Spectral gap of a quantum graph with twelve vertices and 18 wires

The wires are DJ, JK of length 1; AB, BD, CE, CH, DF, EF, FH, GH, IK, KL of length 2; AG, EG, IJ of length 3; AC, BE, FI of length 4. The Hamiltonian is −d²/dx², with ψ continuous and outgoing slopes that add up to zero at each vertex, so λ₁ = 0. Bound the gap λ₂. Does deleting a wire raise it or lower it?

Bounds are rounded outwards (lower ones down, upper ones up). Percentages and ratios come from the printed bounds.

Cutting KL disconnects the graph, so rearrangement compares it only with an interval of the same length 43 (Nicaise): λ₂ ≥ π²/1849 ≥ 0.00533.

From above, take ψ linear on each wire, with A = −4, B = −1, C = −4, D = 3, E = −3, F = 0, G = −4, H = −3, I = 7, J = 6, K = 8, L = 9.

wire | ℓ | ∫ψ′² | ∫ψ | ∫ψ²
AB | 2 | 9/2 | −5 | 14
AC | 4 | 0 | −16 | 64
AG | 3 | 0 | −12 | 48
BD | 2 | 8 | 2 | 14/3
BE | 4 | 1 | −8 | 52/3
CE | 2 | 1/2 | −7 | 74/3
CH | 2 | 1/2 | −7 | 74/3
DF | 2 | 9/2 | 3 | 6
DJ | 1 | 9 | 9/2 | 21
EF | 2 | 9/2 | −3 | 6
EG | 3 | 1/3 | −21/2 | 37
FH | 2 | 9/2 | −3 | 6
FI | 4 | 49/4 | 14 | 196/3
GH | 2 | 1/2 | −7 | 74/3
IJ | 3 | 1/3 | 39/2 | 127
IK | 2 | 1/2 | 15 | 338/3
JK | 1 | 4 | 7 | 148/3
KL | 2 | 1/2 | 17 | 434/3
all | 43 | 665/12 | 7/2 | 797

With its mean removed, λ₂ ≤ (665/12)/(797 − (7/2)²/43) = 5719/82221 ≤ 0.06956.

On all such functions, ∫ψ′² − 0.066∫ψ² has the diagonal (0.8853, 1.074, 1.074, 1.89, 1.341, 1.53, 0.9907, 1.368, 0.8853, 2.223, 1.89, 0.456) and the off-diagonals −1.011 for ℓ = 1, −0.522 for ℓ = 2, −0.3663 for ℓ = 3 and −0.294 for ℓ = 4. Of its pivots 0.885, 0.766, 0.937, 1.52, 0.809, 0.881, 0.014, −125, 0.859, 1.58, 0.636, 0.028, one is negative, so these functions' gap exceeds 0.066. The rest of a general ψ vanishes at the vertices, adds its energy without a cross term, and costs at least π²/16. By Cauchy–Schwarz, 1/λ₂ ≤ 1/0.066 + 16/π², so λ₂ ≥ 0.05962. Dividing the wires into equal elements, the same two arguments give:

length | nodes | lower | upper | width/upper | time
1 | 37 | 0.06590 | 0.06635 | 0.68% | 3 ms
1/2 | 80 | 0.06596 | 0.06608 | 0.18% | 7 ms
1/4 | 166 | 0.065974 | 0.066003 | 0.044% | 30 ms
1/8 | 338 | 0.0659786 | 0.0659856 | 0.011% | 90 ms

On a wire of length ℓ, a solution of energy k² is fixed by its end values, which allows an exact count. The number of levels below k² is Σ⌊kℓ/π⌋ plus the number of negative Gaussian pivots of the vertex matrix with diagonal Σ cot kℓ and off-diagonals −1/sin kℓ.

Here every kℓ is below π, so only the pivots count.

k | pivots, A to L | count
0.25686 | 3.41, 2.93, 3.58, 5.87, 3.00, 3.26, −0.498, 64.6, 3.29, 6.07, 2.34, 0.00013 | 1
0.25687 | 3.41, 2.93, 3.58, 5.87, 3.00, 3.26, −0.499, 64.5, 3.29, 6.07, 2.34, −0.00010 | 2

The count alone gives 0.0659770 ≤ λ₂ ≤ 0.0659822, and its lower bound is 12 times the first one. The elements' best lower bound is sharper, so in all 0.0659786 ≤ λ₂ ≤ 0.0659822.

Deleting a wire removes both a connection and some length. The same count is repeated for each wire that lies on a loop.

deleted | trial ψ at its vertices | new λ₂ ≥ | new λ₂ ≤ | change of midpoint
FI | 0, 7 | 0.051636 | 0.051637 | −22%
BD | −1, 3 | 0.041685 | 0.041686 | −37%
AB | −4, −1 | 0.053624 | 0.053625 | −19%
DF | 3, 0 | 0.057209 | 0.057210 | −13%
DJ | 3, 6 | 0.026784 | 0.026785 | −59%
EF | −3, 0 | 0.053497 | 0.053498 | −19%
FH | 0, −3 | 0.051723 | 0.051724 | −22%
BE | −1, −3 | 0.066207 | 0.066208 | +0.34%
JK | 6, 8 | 0.053922 | 0.053924 | −18%
CE | −4, −3 | 0.066022 | 0.066023 | +0.06%
CH | −4, −3 | 0.066189 | 0.066190 | +0.32%
EG | −3, −4 | 0.068187 | 0.068188 | +3.3%
GH | −4, −3 | 0.065606 | 0.065607 | −0.57%
IJ | 7, 6 | 0.077800 | 0.077801 | +18%
IK | 7, 8 | 0.075450 | 0.075451 | +14%
AC | −4, −4 | 0.071987 | 0.071988 | +9.1%
AG | −4, −4 | 0.070213 | 0.070215 | +6.4%

Among these, the largest rise is 18%, for IJ, and the largest fall is 59%, for DJ.